A correlation in the hard-core lattice gas on a two-dimensional net with coordination 3 and 4

The infinite net has sites A, B, C and D in each cell (x,y). The bonds are A–B, A–B(−1,0), A–C, A–D(0,−1), B–D, C–D, C–D(−1,0) and their translates, where a bare letter means cell 0. Each site holds n = 0 or 1 particles. The Boltzmann weight has a factor (1 − nᵢnⱼ) for each bond and 2^nᵢ for each site. Bound ⟨nᵢnⱼ⟩ on sites B and B(1,0), averaged over the lattice's symmetries, in any periodic Gibbs state.

Bounds are rounded outwards (lower ones down, upper ones up), and the gaps between them come from the printed numbers.

Averaging over lattice symmetries keeps a state Gibbs. In a Gibbs state any finite set of free sites has Boltzmann probabilities given its boundary (the Dobrushin–Lanford–Ruelle equations), but the boundary's distribution is unknown. So any quantity's average lies between its least and greatest conditional mean, and terms that average to zero by symmetry may be added to it first. The tables give these conditional means, with one boundary state for each distinct row of means, and in each ⟨X⟩ is the wanted average. Boundary states that break an exclusion, or leave the free sites no allowed state, cannot occur and are left out.

Let site 0 = A be free, with the boundary 1 = B, 2 = B(−1,0), 3 = C, 4 = D(0,−1). Take X = n₁n₂.
boundary | odds 0:1 | X
0000 | 1:2 | 0
1100 | 1:0 | 1
X is least at 0000, so ⟨X⟩ ≥ 0. X is greatest at 1100, so ⟨X⟩ ≤ 1.

Let sites 0 = B(−1,0) and 1 = A be free, with the boundary 2 = A(−1,0), 3 = D(−1,0), 4 = B, 5 = C, 6 = D(0,−1). Take X = n₀n₄, Y = n₀ and V = n₄. By symmetry ⟨Y⟩ = ⟨V⟩.
boundary | odds 00:01:10 | X | Y | V | X + (2/3)(Y − V)
00000 | 1:2:2 | 0 | 2/5 | 0 | 0.267
00001 | 1:0:2 | 0 | 2/3 | 0 | 4/9
00100 | 1:0:2 | 2/3 | 2/3 | 1 | 4/9
01000 | 1:2:0 | 0 | 0 | 0 | 0
01100 | 1:0:0 | 0 | 0 | 1 | −0.667
X is least at 00000, 00001 and two other rows, so ⟨X⟩ ≥ 0. X + (2/3)(Y − V) is greatest at 00001 and 00100, so ⟨X⟩ ≤ 4/9.

Using every such identity gives a linear program for the boundary states' probabilities. Each row below adds one set of free sites, which replaces any that it contains. Gaps are relative to |⟨nᵢnⱼ⟩|, which is 0.229 at the Monte Carlo estimate.
region added | unknowns | ⟨nᵢnⱼ⟩ ≥ | ⟨nᵢnⱼ⟩ ≤ | gap | time
each single site | 18 | 0.000 | 0.667 | 291% | 0.01 s
A, C | 12 | 0.000 | 0.515 | 225% | <0.01 s
B(−1,0), A | 36 | 0.080 | 0.343 | 115% | 0.02 s
D(0,−1), A | 60 | 0.094 | 0.343 | 109% | 0.02 s
B(−1,0), A, C | 48 | 0.107 | 0.343 | 103% | 0.02 s
B(−1,0), A, B | 74 | 0.163 | 0.343 | 79% | 0.03 s
B(−1,0), A, B, C | 44 | 0.163 | 0.343 | 79% | 0.01 s
B(−1,0), D(−1,0), A, B, C | 72 | 0.163 | 0.298 | 59% | 0.03 s
B(−1,0), C(−1,0), D(−1,0), A, B, C | 60 | 0.187 | 0.298 | 48% | 0.02 s
B(−1,0), A, B, C, A(1,0), B(1,0), C(1,0) | 132 | 0.210 | 0.255 | 20% | 0.06 s

In row 10, the range is [0.000, 0.445] from one region and its own symmetries alone, [0.146, 0.311] with identities between single sites and [0.208, 0.256] with those between pairs. With the weight 2^(nᵢ) changed to w^(nᵢ), row 10 gives [0.136, 0.163] at w = 5/4, [0.162, 0.196] at w = 3/2, [0.274, 0.353] at w = 3 and [0.350, 0.518] at w = 5.